Anharmonic zero-point energy of FOI

In dimensionless normal coordinates q ∈ ℝ³, without rotational and Coriolis terms, model FOI by H = Σωᵢ(pᵢ² + qᵢ²)/2 + V₃ + V₄ + 0.06Σqᵢ⁶, with pᵢ = −i∂ᵢ. In cm⁻¹, ω₁ = 851 (O–F stretch), ω₂ = 571 (O–I stretch) and ω₃ = 265 (bend), and

V₃ = −64q₁³ + 30q₁²q₂ + 8.5q₁q₂² − 17q₁q₂q₃ − 24q₂³ − 23q₂²q₃ − 6.2q₂q₃² − 4q₃³,
V₄ = 5.4q₁⁴ − 5.7q₁²q₂² + 7q₁²q₂q₃ − 4.1q₁²q₃² + 1.5q₂⁴ + 0.72q₂²q₃² + 0.13q₃⁴.

These are the leading terms, rounded, of a fit to B3LYP/def2-TZVPP gradients, and the sextic wall is added by hand. Bound the lowest eigenvalue E. All claims are about this model, not about experiment.

Bounds, including any figure marked "at least", are rounded outwards (lower ones down, upper ones up), and the threshold for t is rounded up. Widths and percentages come from the printed numbers.

The wall is needed. Without it, the potential along q = t(1, 0, 2) is 955.5t² − 96t³ − 8.92t⁴, negative beyond t = 6.29, so a wave packet moved out there has arbitrarily low energy.

The harmonic ground state has energy 843.5, plus ¾(5.4 + 1.5 + 0.13) + ¼(−5.7 − 4.1 + 0.72) = 3.0025 from V₄ and 0.3375 from the wall. So E ≤ 846.84. At second order, V₃'s mean slopes lower this by 91.75²/1702 + 24.1²/1142 + 17.5²/530 = 6.032, and its three-quantum states by 1.703 (1.203 from q₁³). The result, 839.105, is no bound.

For polynomials Wᵢ(q), ‖(∂ᵢ + Wᵢ)ψ‖² ≥ 0 says that pᵢ² ≥ ∂ᵢWᵢ − Wᵢ². So E ≥ L if the potential plus Σωᵢ(∂ᵢWᵢ − Wᵢ²)/2 − L is a sum of squares. A semidefinite program finds W and a Gram matrix of size 20, which are then made exact and checked. The slack is the distance from L to the best upper bound, 839.207, relative to the 7.63 by which the harmonic state lies above that.

terms in Wᵢ | coefficients | L | slack | time
linear | 12 | 600.4 | 3130% | 100 ms
linear, and qᵢ², qᵢ³ | 18 | 806.3 | 431% | 90 ms
any quadratic (without qᵢ³) | 30 | 794.6 | 585% | 100 ms
cubic in qᵢ and one other mode | 48 | 834.1 | 67% | 100 ms
any cubic | 60 | 838.87 | 4.4% | 400 ms

Ritz's method gives E ≤ 840.90 with up to 2 quanta (10 states), 839.215 with up to 4 quanta (35 states) and 839.207 with up to 6 quanta (84 states). Up to 14 quanta change none of these digits.

The last certificate's largest terms are

W₁ ≈ 0.997q₁ − 0.075q₁² − 0.072 + 0.023q₁q₂ − 0.008q₂q₃
W₂ ≈ q₂ − 0.042q₂² − 0.032q₂q₃ − 0.027 + 0.019q₁²
W₃ ≈ 0.998q₃ − 0.049 − 0.018q₂² − 0.015q₃² − 0.013q₁q₂

To first order, −64q₁³ calls for 3·(−64)/2553 = −0.075 as the coefficient of q₁² in W₁; the optimum has −0.075. The dual program is a relaxation: it minimizes the energy over moments of q that obey just these inequalities. The next table gives the fall in L when one Wᵢ alone is kept linear, and uncertified moments for linear W / cubic W / the best Ritz state.

mode | loss | ⟨q⟩ | ⟨q²⟩ | ⟨q⁴⟩
1 (851) | 90 | 0.063 / 0.109 / 0.108 | 0.751 / 0.523 / 0.522 | 31.06 / 0.76 / 0.84
2 (571) | 32 | 0.0004 / 0.041 / 0.041 | 0.684 / 0.505 / 0.505 | 15.13 / 0.76 / 0.77
3 (265) | 3.3 | 0.070 / 0.067 / 0.067 | 0.778 / 0.509 / 0.509 | 18.86 / 0.78 / 0.78

Of the first row's slack, the second row (one-mode terms) removes 86%, and the fourth (those and pairs of modes) 98%. For this model of FOI, 838.87 ≤ E ≤ 839.207, a width of 0.040% of E. The harmonic value 843.5 is too high by at least 4.2, and the second-order one is not excluded. With the wall raised from 0.06, the same methods give [839.37, 839.96] (width 0.59) at 0.18 and [840.8, 842.5] (width 1.7) at 0.6.

Gaps and ratios use the printed bounds unless stated. Intermediate decimals and uncertified values are each rounded from full precision. The final lower bound is the row 'any cubic', and needs its whole certificate, not just the terms printed.